A sum of squares for the transverse-field Ising model on a graph of seven sites and nine bonds

Each site has a spin ½ with Pauli matrices X, Y, Z, and a string is a product of these. Enclose the lowest eigenvalue E₀ of
  (a) H = −4Z₁Z₂ − 4Z₁Z₃ − 4Z₂Z₄ − 4Z₂Z₅ − Z₃Z₆ − Z₃Z₇ − 4Z₄Z₆ − 4Z₅Z₇ − Z₆Z₇ − X₁ − 5X₂ − 5X₃ − X₄ − X₅ − 5X₆ − 5X₇
  (b) H = −Z₁Z₂ − Z₁Z₃ − Z₂Z₄ − Z₂Z₅ − Z₃Z₆ − Z₃Z₇ − Z₄Z₆ − Z₅Z₇ − Z₆Z₇ − 4X₁ − 4X₂ − 4X₃ − 4X₄ − 4X₅ − 4X₆ − 4X₇

Bounds are rounded outwards (lower ones down, upper ones up). Unless stated otherwise, percentages come from the rounded numbers as printed.

(a) Giving each term its own lowest eigenvalue, E₀ ≥ −50. The aim is to write the energy as a constant plus squares A†A, whose means cannot be negative. H is unchanged by the site permutations (1 4 5)(3 6 7) and (1 4)(3 6). Average the ground state over the group that these generate, and write ≃ between operators that then have equal means. Then H ≃ −12Z₁Z₂ − 12Z₁Z₃ − 3Z₃Z₆ − 3X₁ − 5X₂ − 15X₃. In A†A, two strings with real coefficients leave a cross term only if they commute, and a relative factor i reverses that. Take
  A₁ = 4 − Z₂Z₅ − 2X₅ − 2Z₁Z₅
    A₁² = 25 − 8Z₂Z₅ − 16X₅ − 16Z₁Z₅ + 4Z₁Z₂ ≃ 25 − 4Z₁Z₂ − 16X₁ − 16Z₁Z₄
  A₂ = 4Z₁ − 8Z₃ + Z₆ + 5iY₃
    A₂†A₂ = 106 − 64Z₁Z₃ + 8Z₁Z₆ − 16Z₃Z₆ − 80X₃
  A₃ = 5Z₁ − 10Z₂ + 2Z₄ + 2Z₅ + 4iY₂
    A₃†A₃ = 149 − 100Z₁Z₂ + 20Z₁Z₄ + 20Z₁Z₅ − 40Z₂Z₄ − 40Z₂Z₅ − 80X₂ + 8Z₄Z₅ ≃ 149 − 180Z₁Z₂ + 48Z₁Z₄ − 80X₂
Let W = 3A₁² + 3A₂†A₂ + A₃†A₃, and compare it with the energy term by term:
operator | coefficient in W | in 16H
Z₁Z₂ | 3·(−4) − 180 = −192 | −192
Z₁Z₃ | 3·(−64) = −192 | −192
Z₃Z₆ | 3·(−16) = −48 | −48
X₁ | 3·(−16) = −48 | −48
X₂ | −80 | −80
X₃ | 3·(−80) = −240 | −240
Z₁Z₄ | 3·(−16) + 48 = 0 | 0
Z₁Z₆ | 3·8 = 24 | 0
1 | 3·25 + 3·106 + 149 = 542 | 0
So 16H ≃ W − 542 − 24Z₁Z₆. As ⟨W⟩ ≥ 0 and no string's mean exceeds 1 in size, E₀ ≥ (−542 − 24)/16 = −283/8 = −35.375.

For an upper bound, take these blocks side by side (unnormalized, with Z = 1 on ↑):
  |↓↑↓⟩ + 5|↓↓↓⟩ on sites 1, 2 and 4, with ⟨X₁⟩ = ⟨X₄⟩ = 0, ⟨Z₁⟩ = ⟨Z₄⟩ = −1, ⟨X₂⟩ = 5/13, ⟨Z₂⟩ = −12/13, ⟨Z₁Z₂⟩ = ⟨Z₂Z₄⟩ = 12/13
  |↑↑⟩ + 2|↑↓⟩ + 2|↓↑⟩ + 5|↓↓⟩ on sites 3 and 6, with ⟨X₃⟩ = ⟨X₆⟩ = 12/17, ⟨Z₃⟩ = ⟨Z₆⟩ = −12/17, ⟨Z₃Z₆⟩ = 9/17
  |↓↑⟩ + 3|↓↓⟩ on sites 5 and 7, with ⟨X₅⟩ = 0, ⟨Z₅⟩ = −1, ⟨X₇⟩ = 3/5, ⟨Z₇⟩ = −4/5, ⟨Z₅Z₇⟩ = 4/5
A term's mean is the product of its parts' means in the blocks. This gives ⟨H⟩ = −4·(12/13) − 4·(−1)·(−12/17) − 4·(12/13) − 4·(−12/13)·(−1) − 9/17 − (−12/17)·(−4/5) − 4·(−1)·(−12/17) − 4·(4/5) − (−12/17)·(−4/5) − 5·(5/13) − 5·(12/17) − 5·(12/17) − 5·(3/5) = −2853/85 ≤ −33.5647.

Hence −35.375 ≤ E₀ ≤ −33.5647, a gap of 5.4% of the trial energy's depth below the spectrum's mean (at 0). Numerically (uncertified) E₀ ≈ −33.9313, so the lower bound has 80% of the slack. Of the unrounded lower bound's slack in the ground state, in shares rounded to add up, the squares in turn hold 37%, 27%, 5%, and the leftover terms 31%.

(b) Term by term, E₀ ≥ −37. Average as before. Then H ≃ −3Z₁Z₂ − 3Z₁Z₃ − 3Z₃Z₆ − 12X₁ − 4X₂ − 12X₃. Take
  A₁ = 12 − Z₃Z₆ − 2Z₃Z₇ − 12X₃ − Z₂Z₃
    A₁² = 294 − 24Z₃Z₆ − 48Z₃Z₇ − 288X₃ − 24Z₂Z₃ + 4Z₆Z₇ + 2Z₂Z₆ + 4Z₂Z₇ ≃ 294 − 68Z₃Z₆ − 288X₃ − 18Z₂Z₃
  A₂ = 4Z₁ − Z₂ − Z₃ − 4iY₁
    A₂†A₂ = 34 − 8Z₁Z₂ − 8Z₁Z₃ − 32X₁ + 2Z₂Z₃
Let W = A₁² + 9A₂†A₂:
operator | in W | in 24H
Z₁Z₂ | 9·(−8) = −72 | −72
Z₁Z₃ | 9·(−8) = −72 | −72
Z₃Z₆ | −68 | −72
X₁ | 9·(−32) = −288 | −288
X₂ | 0 | −96
X₃ | −288 | −288
Z₂Z₃ | −18 + 9·2 = 0 | 0
1 | 294 + 9·34 = 600 | 0
So 24H ≃ W − 600 − 4Z₃Z₆ − 96X₂. Thus E₀ ≥ (−600 − 4 − 96)/24 = −175/6 ≥ −29.1667.

For an upper bound, take these blocks side by side:
  5|↑↑↑⟩ + 4|↑↑↓⟩ + 4|↑↓↑⟩ + 4|↑↓↓⟩ + 4|↓↑↑⟩ + 4|↓↑↓⟩ + 4|↓↓↑⟩ + 5|↓↓↓⟩ on sites 1, 2 and 4, with ⟨X₁⟩ = ⟨X₂⟩ = ⟨X₄⟩ = 72/73, ⟨Z₁⟩ = ⟨Z₂⟩ = ⟨Z₄⟩ = 0, ⟨Z₁Z₂⟩ = ⟨Z₂Z₄⟩ = 9/73
  4|↑↑↑⟩ + 3|↑↑↓⟩ + 3|↑↓↑⟩ + 3|↑↓↓⟩ + 3|↓↑↑⟩ + 3|↓↑↓⟩ + 3|↓↓↑⟩ + 4|↓↓↓⟩ on sites 3, 6 and 7, with ⟨X₃⟩ = ⟨X₆⟩ = ⟨X₇⟩ = 42/43, ⟨Z₃⟩ = ⟨Z₆⟩ = ⟨Z₇⟩ = 0, ⟨Z₃Z₆⟩ = ⟨Z₃Z₇⟩ = ⟨Z₆Z₇⟩ = 7/43
  |↑⟩ + |↓⟩ on site 5, with ⟨X₅⟩ = 1, ⟨Z₅⟩ = 0
This gives ⟨H⟩ = −9/73 − 9/73 − 7/43 − 7/43 − 7/43 − 4·(72/73) − 4·(72/73) − 4·(42/43) − 4·(72/73) − 4 − 4·(42/43) − 4·(42/43) ≤ −28.2914.

Hence −29.1667 ≤ E₀ ≤ −28.2914, a gap of 3.1% of the trial energy's depth below the spectrum's mean (at 0). Numerically E₀ ≈ −28.5955, so the lower bound has 65% of the slack. The squares hold 23%, 35%, and the leftover terms 42%.